A one-dimensional mixture of four Bose gases and one Fermi gas with contact repulsion

Spinless particles fill an infinite line, with ħ = 1, total density 1 and pair potentials λc δ(x − x′). We bound the ground-state energy per particle, E, at λ = 0.02, 0.1, 1 and 10.

Species | Density | Mass | c with A | c with B | c with C | c with D | c with E
A (boson) | 0.2 | 1 | 6 | 3 | 0 | 2 | 2
B (boson) | 0.1 | 1 | 3 | 6 | 3 | 4 | 2
C (boson) | 0.2 | 1 | 0 | 3 | 3 | 5 | 1
D (boson) | 0.1 | 1 | 2 | 4 | 5 | 6 | 1
E (fermion) | 0.4 | 1 | 2 | 2 | 1 | 1 | –

Bounds on E and e(γ) are rounded outwards (lower ones down, upper ones up). Gaps come from the printed numbers.

A Lieb–Liniger gas of density n, inverse mass μ and coupling g has the energy density μn³e(γ)/2, with γ = g/(μn). Here e rises from γ at weak coupling to π²/3, and is enclosed from its integral equation, at the unrounded γ. The lowest state of any symmetry is bosonic, so this is a lower bound for any set of species that share μ and g. Split H into such pieces, where the μ's of those that hold a species add to at most its 1/mass, and the g's of those that hold a pair to at most its λc. The pieces' energies add to a lower bound. Like fermions never meet, so their coupling counts as ∞.

λ | Piece | n | μ | g | γ | e(γ) ≥ | Energy
0.02 | BCDE | 0.8 | 0.011 | 0.02 | 2.27 | 1.1412 | 0.00321
0.02 | ABD | 0.4 | 0.22 | 0.02 | 0.227 | 0.18462 | 0.00130
0.02 | ABE | 0.7 | 0.0087 | 0.02 | 3.28 | 1.4239 | 0.00212
0.02 | BCD | 0.4 | 0.51 | 0.04 | 0.196 | 0.16171 | 0.00264
0.02 | AB | 0.3 | 0.2503 | 0.02 | 0.266 | 0.21258 | 0.00072
0.02 | AD | 0.3 | 0.2 | 0.02 | 0.333 | 0.25880 | 0.00070
0.02 | AE | 0.6 | 0.0063 | 0.02 | 5.29 | 1.8155 | 0.00124
0.02 | A | 0.2 | 0.3147 | 0.02 | 0.318 | 0.24824 | 0.00031
0.02 | D | 0.1 | 0.059 | 0.02 | 3.39 | 1.4494 | 0.00004
0.02 | E | 0.4 | 0.974 | ∞ | ∞ | 3.2898 | 0.10254
So E ≥ 0.1148. Unused coupling: CD 0.04.
0.1 | BCDE | 0.8 | 0.054 | 0.1 | 2.31 | 1.154 | 0.01595
0.1 | ABD | 0.4 | 0.21 | 0.1 | 1.19 | 0.7290 | 0.00490
0.1 | ABE | 0.7 | 0.044 | 0.1 | 3.25 | 1.414 | 0.01067
0.1 | BCD | 0.4 | 0.5 | 0.2 | 1.00 | 0.6391 | 0.01023
0.1 | AB | 0.3 | 0.189 | 0.1 | 1.76 | 0.9651 | 0.00246
0.1 | AD | 0.3 | 0.232 | 0.1 | 1.44 | 0.8362 | 0.00262
0.1 | AE | 0.6 | 0.031 | 0.1 | 5.38 | 1.828 | 0.00612
0.1 | A | 0.2 | 0.294 | 0.1 | 1.70 | 0.9414 | 0.00111
0.1 | D | 0.1 | 0.004 | 0.1 | 250 | 3.237 | 0.00001
0.1 | E | 0.4 | 0.871 | ∞ | ∞ | 3.289 | 0.09167
So E ≥ 0.1457. Unused coupling: CD 0.2.
1 | BCDE | 0.8 | 0.36 | 1 | 3.47 | 1.468 | 0.1353
1 | ABD | 0.4 | 0.24 | 2 | 20.8 | 2.743 | 0.0211
1 | ABE | 0.7 | 0.29 | 1 | 4.93 | 1.756 | 0.0873
1 | BCD | 0.4 | 0.11 | 0.73 | 16.6 | 2.628 | 0.0093
1 | AE | 0.6 | 0.29 | 1 | 5.75 | 1.883 | 0.0590
1 | CD | 0.3 | 0.289 | 0.98 | 11.3 | 2.395 | 0.0093
1 | A | 0.2 | 0.18 | 2 | 55.6 | 3.065 | 0.0022
1 | C | 0.2 | 0.241 | 0.29 | 6.02 | 1.920 | 0.0019
1 | D | 0.1 | 0.001 | 1.29 | 12900 | 3.288 | 2×10⁻⁶
1 | E | 0.4 | 0.06 | ∞ | ∞ | 3.289 | 0.0063
So E ≥ 0.331. Unused coupling: BB 1.27, BC 1.27, BD 0.27, CD 2.29.
10 | ABDE | 0.8 | 0.099 | 1.3 | 16.4 | 2.622 | 0.0665
10 | BCDE | 0.8 | 0.69 | 8.7 | 15.8 | 2.600 | 0.4593
10 | ABE | 0.7 | 0.211 | 10 | 67.7 | 3.103 | 0.1123
10 | AD | 0.3 | 0.16 | 18.7 | 390 | 3.256 | 0.0070
10 | CD | 0.3 | 0.051 | 6.8 | 444 | 3.260 | 0.0022
10 | A | 0.2 | 0.53 | 30 | 283 | 3.243 | 0.0069
10 | C | 0.2 | 0.259 | 14.5 | 280 | 3.243 | 0.0034
So E ≥ 0.657. Unused coupling: AB 18.7, AE 8.7, BB 40, BC 21.3, BD 30, CD 34.5, CE 1.3, DD 24.5.

From above, a group of species shares one Lieb–Liniger wavefunction, with μ averaged over its particles and g over its pairs. Groups that overlap are independent, and add the mean field λc n n′ for each two of their species. Separate domains divide the line; n is then the density inside one, and its energy is weighted by its share.

λ | Group | Domain (share) | n | μ | g | γ | e(γ) ≤ | Energy
0.02 | A | 1 (1) | 0.2 | 1 | 0.12 | 0.600 | 0.4259 | 0.00170
0.02 | BCD | 1 (1) | 0.4 | 1 | 0.08 | 0.200 | 0.1647 | 0.00527
0.02 | E | 1 (1) | 0.4 | 1 | ∞ | ∞ | 3.290 | 0.10528
Mean field adds 0.00920, so E ≤ 0.1215.
0.1 | A | 1 (1) | 0.2 | 1 | 0.6 | 3.00 | 1.353 | 0.00541
0.1 | BCD | 1 (1) | 0.4 | 1 | 0.4 | 1.00 | 0.6393 | 0.02046
0.1 | E | 1 (1) | 0.4 | 1 | ∞ | ∞ | 3.290 | 0.10528
Mean field adds 0.04600, so E ≤ 0.1772.
1 | A | 1 (0.3) | 2/3 | 1 | 6 | 9.00 | 2.235 | 0.0993
1 | C | 1 (0.3) | 2/3 | 1 | 3 | 4.50 | 1.682 | 0.0748
1 | BD | 2 (0.7) | 2/7 | 1 | 5 | 17.5 | 2.657 | 0.0217
1 | E | 2 (0.7) | 4/7 | 1 | ∞ | ∞ | 3.290 | 0.2149
Mean field adds 0.1714, so E ≤ 0.583.
10 | A | 1 (0.29) | 20/29 | 1 | 60 | 87.0 | 3.144 | 0.1495
10 | C | 1 (0.29) | 20/29 | 1 | 30 | 43.5 | 3.008 | 0.1431
10 | BD | 2 (0.23) | 20/23 | 1 | 50 | 57.5 | 3.073 | 0.2324
10 | E | 3 (0.48) | 5/6 | 1 | ∞ | ∞ | 3.290 | 0.4569
So E ≤ 0.982.

Method | λ = 0.02 | λ = 0.1 | λ = 1 | λ = 10
E ≥, pieces of one species (0.04 s per λ) | 0.1086 | 0.1160 | 0.130 | 0.134
E ≥, pieces of up to two species (0.1 s) | 0.1121 | 0.1334 | 0.252 | 0.377
E ≥, pieces of up to three species (0.3 s) | 0.1144 | 0.1442 | 0.324 | 0.568
E ≥, pieces of up to four species (0.3 s) | 0.1148 | 0.1457 | 0.331 | 0.657
E ≥, pieces of up to five species (0.4 s) | 0.1148 | 0.1457 | 0.331 | 0.657
E ≤, all independent | 0.1219 | 0.1821 | 0.791 | 6.735
E ≤, one group | 1.6450 | 1.6450 | 1.645 | 1.645
E ≤, all apart | 0.2460 | 0.4451 | 1.093 | 1.562
E ≤, best grouping | 0.1215 | 0.1772 | 0.583 | 0.982
best gap/upper bound | 5.5% | 18% | 43% | 33%